Which excitation classes a density-matrix bound needs: cyanamide (H₂NCN), (8e, 8o)

The model geometry is Cs, with these bond lengths in Å: C–N1 1.33; C–N2 1.16; N1–H1, N1–H2 1.01. Angles: N1–C–N2 180°, H1–N1–C 118°, H1–N1–H2 116°. H is the Coulomb Hamiltonian of 8 electrons in the 8 natural orbitals of a ¹A′ CASSCF/cc-pVDZ solution, with 7 inner orbitals (7 a′) kept full. This finite model is defined by its integrals in double precision, and its lower bounds say nothing about the continuum.

Orbitals (Cs labels; main atomic weights):
1 (a′): σ(N–H); N1 2p 39%, H 1s 33%
2 (a″): σ(N–H); N1 2p 61%, H 1s 35%
3 (a′): π(C–N2); N2 2p 60%, C 2p 36%
4 (a″): π(C–N2); N2 2p 52%, C 2p 46%
5 (a″): π*(C–N2); C 2p 49%, N2 2p 48%
6 (a′): π*(C–N2); C 2p 52%, N2 2p 40%
7 (a′): σ*(N–H); H 1s 55%, N1 2s 22%, non-valence 10%
8 (a″): σ*(N–H); H 1s 58%, N1 2p 35%

The determinant Φ with occupations |22220000⟩ lies at −147.9210 hartree. E is H's lowest singlet eigenvalue, in millihartree (mEh) from there, and −E will be called the correlation energy. If operators are sorted by whether each index is filled or empty in Φ, which classes tighten the lower bound?

Energy bounds are rounded outwards (lower ones down, upper ones up). The gaps and percentages that follow come from the printed numbers.

⟨H⟩ is linear in the one- and two-electron density matrices (the moments), so its minimum under conditions that every state obeys is a lower bound, here certified in interval arithmetic. The minimizing moments are called the optimum. With annihilators a, occupations n = a†a and their total N, ⟨B†B⟩ ≥ 0 for any linear combination B of monomials aa (D), a†a† (Q) or a†a (G). For aaa (T1) or a†aa (T2), the three-electron terms cancel in ⟨B†B + BB†⟩ ≥ 0. The moments are spin-invariant, and obey the sum rules ⟨X(N − 8)⟩ = ⟨XS_z⟩ = 0 for X = 1 or a†a.

Full CI (900 ¹A′ functions) gives a state Ψ with the leading weights |22220000⟩ 0.926, |22111100⟩ 0.021, |22202000⟩ 0.018, |22020200⟩ 0.014, |11220011⟩ 0.0067, |20220002⟩ 0.0039 and occupations 1.983, 1.981, 1.945, 1.938, 0.062, 0.055, 0.018, 0.018. Ψ proves E ≤ −119.054 and is numerically exact, so a lower bound's gap to that is its own slack. DQG gives E ≥ −125.86 in 0.6 s, a gap of 6.806 mEh, or 5.7% of the correlation energy.

Write o for an annihilator on the filled orbitals 1, 2, 3 and 4, and v for one on the empty 5, 6, 7 and 8. The column Φ has ⟨B†B⟩, or ⟨B†B + BB†⟩, in Φ for a monomial B on distinct spin orbitals. Moments are uncertified. Barring one class of monomials from the B of DQG gives:
class | monomials | Φ | E ≥ without it | factor on the gap
oo (D) | C(8,2) = 28 | 1 | −127.78 | ×1.28
ov (D) | 8×8 = 64 | 0 | −126.25 | ×1.06
vv (D) | C(8,2) = 28 | 0 | −127.82 | ×1.29
o†o† (Q) | C(8,2) = 28 | 0 | −128.73 | ×1.42
o†v† (Q) | 8×8 = 64 | 0 | −126.37 | ×1.07
v†v† (Q) | C(8,2) = 28 | 1 | −128.67 | ×1.41
o†o (G) | 8×8 = 64 | 0 | −434 | ×46.3
o†v (G) | 8×8 = 64 | 0 | −468 | ×51.3
v†o (G) | 8×8 = 64 | 1 | −468 | ×51.3
v†v (G) | 8×8 = 64 | 0 | −432 | ×46.0

Without vv, the optimum violates D, for example on orbitals 3, 4 [π(C–N2)], 5, 6 [π*(C–N2)] and 8 [σ*(N–H)]. Take B₁ = a₅↓a₄↑, B₂ = a₆↓a₃↑ and B₃ = a₈↓a₈↑.
rounded mean of | Ψ | optimum
B₁†B₁ = n₄↑n₅↓ | 0.0108 | 0.0112
B₂†B₂ = n₃↑n₆↓ | 0.0106 | 0.0106
B₃†B₃ = n₈↑n₈↓ | 0.0048 | 0.0037
B₁†B₂ = a†₄↑a†₅↓a₆↓a₃↑ | 0.0029 | 0.0059
B₁†B₃ = a†₄↑a†₅↓a₈↓a₈↑ | 0.0000 | −0.0065
B₂†B₃ = a†₃↑a†₆↓a₈↓a₈↑ | 0.0000 | 0.0074
For B = B₁ − B₂ + B₃, the last column gives ⟨B†B⟩ = 0.0112 + 0.0106 + 0.0037 − 2×0.0059 − 2×0.0065 − 2×0.0074 = −0.0141, against 0.0204 in Ψ.

Without o†o†, the optimum violates Q, for example on orbitals 1 [σ(N–H)], 3, 4 [π(C–N2)] and 5, 6 [π*(C–N2)]. Take B₁ = a†₃↑a†₆↓, B₂ = a†₄↑a†₅↓ and B₃ = a†₁↑a†₁↓.
rounded mean of | Ψ | optimum
B₁†B₁ = (1−n₃↑)(1−n₆↓) = 1 − n₃↑ − n₆↓ + n₃↑n₆↓ | 0.0108 | 0.0107
B₂†B₂ = (1−n₄↑)(1−n₅↓) = 1 − n₄↑ − n₅↓ + n₄↑n₅↓ | 0.0107 | 0.0106
B₃†B₃ = (1−n₁↑)(1−n₁↓) = 1 − n₁↑ − n₁↓ + n₁↑n₁↓ | 0.0044 | 0.0042
B₁†B₂ = a₆↓a₃↑a†₄↑a†₅↓ = a†₄↑a†₅↓a₆↓a₃↑ | 0.0029 | 0.0045
B₁†B₃ = a₆↓a₃↑a†₁↑a†₁↓ = a†₁↑a†₁↓a₆↓a₃↑ | 0.0001 | 0.0069
B₂†B₃ = a₅↓a₄↑a†₁↑a†₁↓ = a†₁↑a†₁↓a₅↓a₄↑ | 0.0000 | −0.0078
For B = B₁ − B₂ − B₃, the last column gives ⟨B†B⟩ = 0.0107 + 0.0106 + 0.0042 − 2×0.0045 − 2×0.0069 − 2×0.0078 = −0.0129, against 0.0199 in Ψ.

Without o†v, the optimum violates G, for example on orbitals 3, 4 [π(C–N2)] and 5, 6 [π*(C–N2)]. Take B₁ = a†₆↓a₃↓, B₂ = a†₃↑a₆↑ and B₃ = a†₄↑a₅↑.
rounded mean of | Ψ | optimum
B₁†B₁ = n₃↓(1−n₆↓) = n₃↓ − n₃↓n₆↓ | 0.971 | 0.881
B₂†B₂ = (1−n₃↑)n₆↑ = n₆↑ − n₃↑n₆↑ | 0.026 | 0.118
B₃†B₃ = (1−n₄↑)n₅↑ = n₅↑ − n₄↑n₅↑ | 0.030 | 0.118
B₁†B₂ = a†₃↓a₆↓a†₃↑a₆↑ = a†₃↑a†₃↓a₆↓a₆↑ | −0.122 | −0.321
B₁†B₃ = a†₃↓a₆↓a†₄↑a₅↑ = −a†₃↓a†₄↑a₆↓a₅↑ | 0.084 | 0.321
B₂†B₃ = a†₆↑a₃↑a†₄↑a₅↑ = −a†₄↑a†₆↑a₅↑a₃↑ | −0.021 | 0.000
For B = B₁ + 2B₂ − 2B₃, the last column gives ⟨B†B⟩ = 0.881 + 4×0.118 + 4×0.118 − 4×0.321 − 4×0.321 − 8×0.000 = −0.743, against 0.539 in Ψ.

Now add one three-index class to DQG. An eigenvalue is the least value of a condition's mean square over B with coefficients of norm 1, here at the DQG optimum (– if above −10⁻⁵).
class | monomials | Φ | eigenvalue | E ≥ | gap closed
ooo (T1) | C(8,3) = 56 | 1 | – | −125.86 | 0%
oov (T1) | C(8,2)×8 = 224 | 0 | −0.0042 | −123.98 | 28%
ovv (T1) | 8×C(8,2) = 224 | 0 | −0.0053 | −124.01 | 27%
vvv (T1) | C(8,3) = 56 | 1 | – | −125.86 | 0%
o†oo (T2) | 8×C(8,2) = 224 | 0 | −0.0017 | −125.83 | 0.4%
o†ov (T2) | 8×8×8 = 512 | 0 | −0.0053 | −123.65 | 32%
o†vv (T2) | 8×C(8,2) = 224 | 1 | – | −125.86 | 0%
v†oo (T2) | 8×C(8,2) = 224 | 1 | – | −125.86 | 0%
v†ov (T2) | 8×8×8 = 512 | 0 | −0.0048 | −123.95 | 28%
v†vv (T2) | 8×C(8,2) = 224 | 0 | −0.0026 | −125.84 | 0.3%

Within o†ov, the DQG optimum violates T2, for example on orbitals 1, 2 [σ(N–H)], 4 [π(C–N2)] and 7, 8 [σ*(N–H)]. Take B₁ = a†₄↓a₇↑a₁↓ and B₂ = a†₄↓a₈↑a₂↓ (braces are anticommutators).
rounded mean of | Ψ | DQG
{B₁†, B₁} = n₁↓(1−n₄↓)n₇↑ + (1−n₁↓)n₄↓(1−n₇↑) = n₄↓ − n₁↓n₄↓ + n₁↓n₇↑ − n₄↓n₇↑ | 0.0035 | 0.0041
{B₂†, B₂} = n₂↓(1−n₄↓)n₈↑ + (1−n₂↓)n₄↓(1−n₈↑) | 0.0043 | −0.0004
{B₁†, B₂} = [(1−n₄↓) + n₄↓]a†₁↓a†₇↑a₈↑a₂↓ = a†₁↓a†₇↑a₈↑a₂↓ | 0.0026 | 0.0022
The last column's −0.0004 for B₂ is already impossible, and the cross term makes it worse. For B = B₁ − 2B₂, ⟨B†B + BB†⟩ = 0.0041 − 4×0.0004 − 4×0.0022 = −0.0063, against 0.0103 in Ψ. Alone, this 2×2 block gains next to nothing.

Two classes in the same B also bring their cross terms. The best six of the 21 pairs within T1 or T2:
pair | their separate shares | E ≥ | gap closed
o†ov with v†oo | 32% and 0% | −122.76 | 46%
o†vv with v†ov | 0% and 28% | −122.78 | 45%
oov with ovv | 28% and 27% | −122.87 | 44%
o†ov with v†ov | 32% and 28% | −122.88 | 44%
o†oo with v†ov | 0.4% and 28% | −122.91 | 43%
ooo with ovv | 0% and 27% | −122.98 | 42%

Across o†ov and v†oo, the DQG optimum violates T2, for example on orbitals 1 [σ(N–H)], 3 [π(C–N2)] and 6 [π*(C–N2)]. Take B₁ = a†₆↓a₃↑a₁↑ and B₂ = a†₃↓a₆↑a₁↑.
rounded mean of | Ψ | DQG
{B₁†, B₁} = n₁↑n₃↑(1−n₆↓) + (1−n₁↑)(1−n₃↑)n₆↓ = n₆↓ + n₁↑n₃↑ − n₁↑n₆↓ − n₃↑n₆↓ | 0.9541 | 0.9625
{B₂†, B₂} = n₁↑(1−n₃↓)n₆↑ + (1−n₁↑)n₃↓(1−n₆↑) | 0.0243 | 0.0145
{B₁†, B₂} = −[n₁↑ + (1−n₁↑)]a†₃↑a†₃↓a₆↓a₆↑ = −a†₃↑a†₃↓a₆↓a₆↑ | 0.1221 | 0.1293
In the last column the cross term's size exceeds the Cauchy–Schwarz limit √(0.9625×0.0145) = 0.1181. For B = B₁ − 6B₂, ⟨B†B + BB†⟩ = 0.9625 + 36×0.0145 − 12×0.1293 = −0.0671, against 0.3637 in Ψ. Alone, this 2×2 block gains next to nothing.

Across o†vv and v†ov, the DQG optimum violates T2, for example on orbitals 4 [π(C–N2)], 5 [π*(C–N2)] and 7 [σ*(N–H)]. Take B₁ = a†₄↓a₇↓a₅↑ and B₂ = a†₅↓a₇↓a₄↑.
rounded mean of | Ψ | DQG
{B₁†, B₁} = (1−n₄↓)n₅↑n₇↓ + n₄↓(1−n₅↑)(1−n₇↓) = n₄↓ − n₄↓n₅↑ − n₄↓n₇↓ + n₅↑n₇↓ | 0.9499 | 0.9583
{B₂†, B₂} = n₄↑(1−n₅↓)n₇↓ + (1−n₄↑)n₅↓(1−n₇↓) | 0.0286 | 0.0180
{B₁†, B₂} = −[n₇↓ + (1−n₇↓)]a†₅↑a†₅↓a₄↓a₄↑ = −a†₅↑a†₅↓a₄↓a₄↑ | 0.1347 | 0.1416
In the last column the cross term's size exceeds the Cauchy–Schwarz limit √(0.9583×0.0180) = 0.1313. For B = B₁ − 6B₂, ⟨B†B + BB†⟩ = 0.9583 + 36×0.0180 − 12×0.1416 = −0.0929, against 0.3631 in Ψ. Alone, this 2×2 block gains next to nothing.

From the best pair, classes are added according to the eigenvalue that they expose at the last optimum.
added | eigenvalue | spin-adapted operators | E ≥ | gap over −E | DQG gap closed | seconds
o†ov, v†oo | −0.011 | 280 | −122.76 | 3.1% | 46% | 0.9
v†vv | −0.0027 | 368 | −120.921 | 1.6% | 73% | 1.3
v†ov | −0.0019 | 560 | −120.240 | 1.0% | 83% | 3.2
o†oo | −0.00025 | 648 | −119.983 | 0.78% | 86% | 4.8
o†vv | −0.00009 | 736 | −119.810 | 0.64% | 89% | 5.5
ooo, oov, ovv, vvv | not calculated | 960 | −119.809 | 0.63% | 89% | 6.4

With 29% of the operators, o†ov and v†oo bring 51% of what all of T1 and T2 bring.